Weighted clusters for the spin-1/2 Heisenberg model on a modulated square lattice, J = (0.8, 0.4, 0.5, 1)

Spins 1/2 sit on an infinite square lattice with a periodic pattern of couplings. Its 2D cell has four sites (A1, A2, B1, B2), and B2(−1,0) is B2 shifted by (−1,0) cells. Each cell's eight bonds form four symmetry classes:
class 1, J₁ = 0.8: A1–A2 (making dimers)
class 2, J₂ = 0.4: B1–B2, B1–B2(−1,0) (making chains)
class 3, J₃ = 0.5: A1–A2(−1,0) (making dimers)
class 4, J₄ = 1: A1–B1, A1–B2(−1,−1), A2–B1(0,−1), A2–B2 (making chains)
H = Σ J Sᵢ·Sⱼ counts each bond once, with ħ = 1. Bound the ground-state energy per site, e.

Bounds are rounded outwards (lower ones down, upper ones up). Unless stated otherwise, gaps and percentages come from the printed numbers.

Let c₁, c₂, c₃, c₄ be the means of ⟨S·S⟩ over each class. Then e = 0.2 c₁ + 0.2 c₂ + 0.125 c₃ + c₄. Adding angular momenta shows c₁ + 2c₄ ≥ −5/4 on a three-arm star (A1, A2, B1, B2(−1,−1)), c₃ + 2c₄ ≥ −5/4 on a three-arm star (A1, B1, A2(−1,0), B2(−1,−1)), c₂ + 2c₄ ≥ −5/4 on a three-arm star (B1, A1, B2, A2(0,1)) and 2c₂ + 2c₄ ≥ −3/2 on a four-arm star (B1, A1, B2, A2(0,1), B2(−1,0)). Multiplying by 0.2, 0.125, 0.15 and 0.025 and summing gives e ≥ −0.6313.

Any state bounds e from above. These repeat a unit along the given cell vectors, perhaps with commuting or disjoint gates on top, so that interval arithmetic can evaluate them on the infinite lattice.
optimized unit | repeated by | e ≤
eight unentangled spins | (1,2) (1,0) | −0.3812
eight spins with 16 commuting gates exp(−iθSᶻSᶻ), one a bond, in local axes | (1,2) (1,0) | −0.5050
one 16-site cluster | (2,0) (0,2) | −0.4968
one 16-site cluster joined by four 4-site gates | (2,4) (1,0) | −0.5229

For Anderson's cluster bound, spread one cell's total couplings, 0.8 for c₁, 0.8 for c₂, 0.5 for c₃ and 4 for c₄, over the matching terms in a cluster, to make an operator W. Averaged over its symmetry copies, ⟨W⟩ = 4e in the ground state, so e ≥ λ/4 for its lowest eigenvalue λ. The weights can be tuned, and other terms added with weights that cancel over equivalent places, since neither changes that average. These are six of 50 clusters tried with tuned weights, each the best trade-off of bound and simplicity in its size range, except IV, picked as a weaker contrast:
I, a class-4 bond with five of its six neighbours: A1, B1, A2(−1,0), B2(−1,0), A2, B2, B2(−1,−1)
II, a class-4 bond with its six neighbours and one further site: A1, B1, A2(−1,0), B2(−1,0), A2, B2, A2(0,1), B2(−1,−1), B1(0,−1)
III, A1 with its four neighbours and six further sites: A1, A2(−1,0), A2, B1, B2(−1,−1), B2(−1,0), B1(−1,−1), B2, B1(0,−1), A2(0,1), A2(−1,−1)
IV, a class-1 bond with its six neighbours and four further sites: A1, A2, A1(1,0), A2(−1,0), B1, B2, B1(0,−1), B2(−1,−1), B1(1,0), B2(−1,0), B2(0,−1), B1(−1,−1)
V, A1 with its four neighbours and eight further sites: A1, A2(−1,0), A2, A1(−1,0), A1(1,0), B1, B2(−1,−1), B2(−1,0), B1(−1,−1), B2, B1(0,−1), A2(0,1), A2(−1,−1)
VI, a class-1 bond with its six neighbours and eight further sites: A1, A2, A1(1,0), A2(−1,0), B1, B2, B1(0,−1), B2(−1,−1), B1(1,0), B2(−1,0), B2(0,−1), B1(−1,−1), A1(0,−1), A2(0,1), A1(1,1), A2(−1,−1)

The table has certified lower bounds on e, with the number of free weights in brackets. The gap is from a row's best bound to the best trial state's energy, relative to that energy's magnitude, 0.5229.
cluster | sites | bonds by class | equal weights | tuned weights | added pair terms | added four-site terms | gap | seconds
I | 7 | 1+2+1+4 | −0.6821 | −0.6151 (4) | −0.6136 (8) | −0.6135 (14) | 17% | 0.1
II | 9 | 1+3+1+6 | −0.6320 | −0.5830 (7) | −0.5765 (18) | −0.5758 (83) | 10% | 2
III | 11 | 1+4+1+8 | −0.5912 | −0.5645 (4) | −0.5575 (11) | −0.5569 (36) | 6.5% | 1
IV | 12 | 1+6+2+8 | −0.6143 | −0.5969 (2) | −0.5957 (4) | −0.5956 (12) | 14% | 0.6
V | 13 | 2+4+2+8 | −0.5777 | −0.5604 (6) | −0.5515 (19) | not run | 5.5% | 2
VI | 16 | 1+6+4+12 | −0.6246 | −0.5575 (4) | −0.5512 (10) | not run | 5.4% | 18
On VI, tuned weights close 66% of the gap from −0.6246 and added pair terms 6.2%. The 11 sites of III beat the 12 of IV by 0.0387.

Number the sites of V from 1 to 13. Each row's terms share its weight evenly.
for | terms | equal weight | mean in a ground state of that W | tuned weight
c₁ | 1–3 | 0.4 | −0.273 | 0.7
c₁ | 2–4 | 0.4 | −0.363 | 0.1
c₂ | 6–8, 7–9 | 0.4 | −0.217 | 0.4
c₂ | 6–10, 7–11 | 0.4 | −0.228 | 0.4
c₃ | 1–2 | 0.25 | −0.203 | 0.4
c₃ | 3–5 | 0.25 | −0.266 | 0.1
c₄ | 1–6, 1–7 | 1 | −0.345 | 2.2
c₄ | 2–8, 2–9 | 1 | −0.426 | 0.4
c₄ | 3–10, 3–11 | 1 | −0.442 | 0.6
c₄ | 6–12, 7–13 | 1 | −0.548 | 0.8
Equal weights let c₄ be −0.548 on 6–12 but −0.345 on the equivalent 1–6. Tuning gives these two terms the weights 0.40 and 1.1, and both means become −0.420 in a mixture of the tuned W's lowest states. For total Sᶻ = 1/2, 3/2, 5/2, 7/2, 9/2, W's lowest levels are −2.2424, −2.2424, −2.2424, −1.8641, −1.3518, and no other sector goes below the least of them. With these rounded weights, interval Cholesky factorization proves W ≥ −2.2425, so e ≥ −0.5607. The table's −0.5604 comes from a separate certificate, with the weights tuned to seven decimals.

That optimum still tells apart operators that the lattice makes equivalent. Added terms equalize the sets (a), (b) and (c) in turn, each the best of up to four tried, using eight of the 13 further free weights.
set | added terms | mean just before its turn | weight
(a) | S·S on 1–8, 1–9 | 0.183 | 0.007
(a) | S·S on 2–6, 2–7 | 0.188 | −0.468
(a) | S·S on 5–10, 5–11 | 0.224 | 0.117
(a) | S·S on 10–12, 11–13 | 0.225 | 0.344
(b) | S·S on 1–10, 1–11 | 0.195 | −0.074
(b) | S·S on 3–6, 3–7 | 0.195 | −0.294
(b) | S·S on 4–8, 4–9 | 0.233 | 0.205
(b) | S·S on 8–12, 9–13 | 0.225 | 0.163
(c) | S·S on 6–7 | 0.210 | −0.321
(c) | S·S on 8–9 | 0.246 | 0.187
(c) | S·S on 10–11 | 0.246 | 0.134
The ten earlier weights are now 0.516, 0.284, 0.389, 0.411, 0.316, 0.184, 1.746, 0.713, 0.617, 0.924. With this rounding, W ≥ −2.2083, so e ≥ −0.5521, a gain of 0.0086. With unrounded weights, the three steps bring 46.4%, 27.3% and 26.3% of the gain. The table's −0.5515 comes from a separate certificate, with all 19 free weights tuned to seven decimals.

The best lower bound is the table's entry for VI with added pair terms, whose certificate isn't printed. So −0.5512 ≤ e ≤ −0.5229, which is 0.1417 to 0.1700 below the unentangled state's −0.3812. Quantum Monte Carlo on 896 sites at temperature 1/40 gives an uncertified −0.5290 ± 0.0001, 78% of the way from the lower bound to the upper.
uncertified mean | optimum of cluster VI | best trial state | difference × coefficient in e
c₁ | −0.3038 | −0.2912 | 0.0025
c₂ | −0.2590 | −0.2423 | 0.0033
c₃ | −0.2455 | −0.2227 | 0.0029
c₄ | −0.4079 | −0.3884 | 0.0195
The last column adds up to 0.0282, which differs from cluster VI's gap of 0.0283 owing to rounding.

Retuning cluster V, without added terms, at other values of J₁ gives these bounds, beside its uncertified means:
J₁ | e ≥ | c₁ | c₂ | c₃ | c₄
0.2 | −0.5245 | −0.18 | −0.23 | −0.25 | −0.44
0.4 | −0.5345 | −0.22 | −0.24 | −0.24 | −0.43
0.6 | −0.5465 | −0.26 | −0.25 | −0.24 | −0.43
1 | −0.5761 | −0.33 | −0.27 | −0.22 | −0.41
1.2 | −0.5936 | −0.37 | −0.29 | −0.21 | −0.40
1.6 | −0.6334 | −0.43 | −0.32 | −0.19 | −0.38
Used as a trial state at another J₁, the original ground state has energy e + (0.25 c₁)(J₁ − 0.8), which can't be below that row's bound. Since e ≤ −0.5229, J₁ = 1.6 gives c₁ ≥ (−0.6334 + 0.5229)/0.2 ≥ −0.553 and J₁ = 0.2 gives c₁ ≤ (−0.5245 + 0.5229)/(−0.15) ≤ 0.011.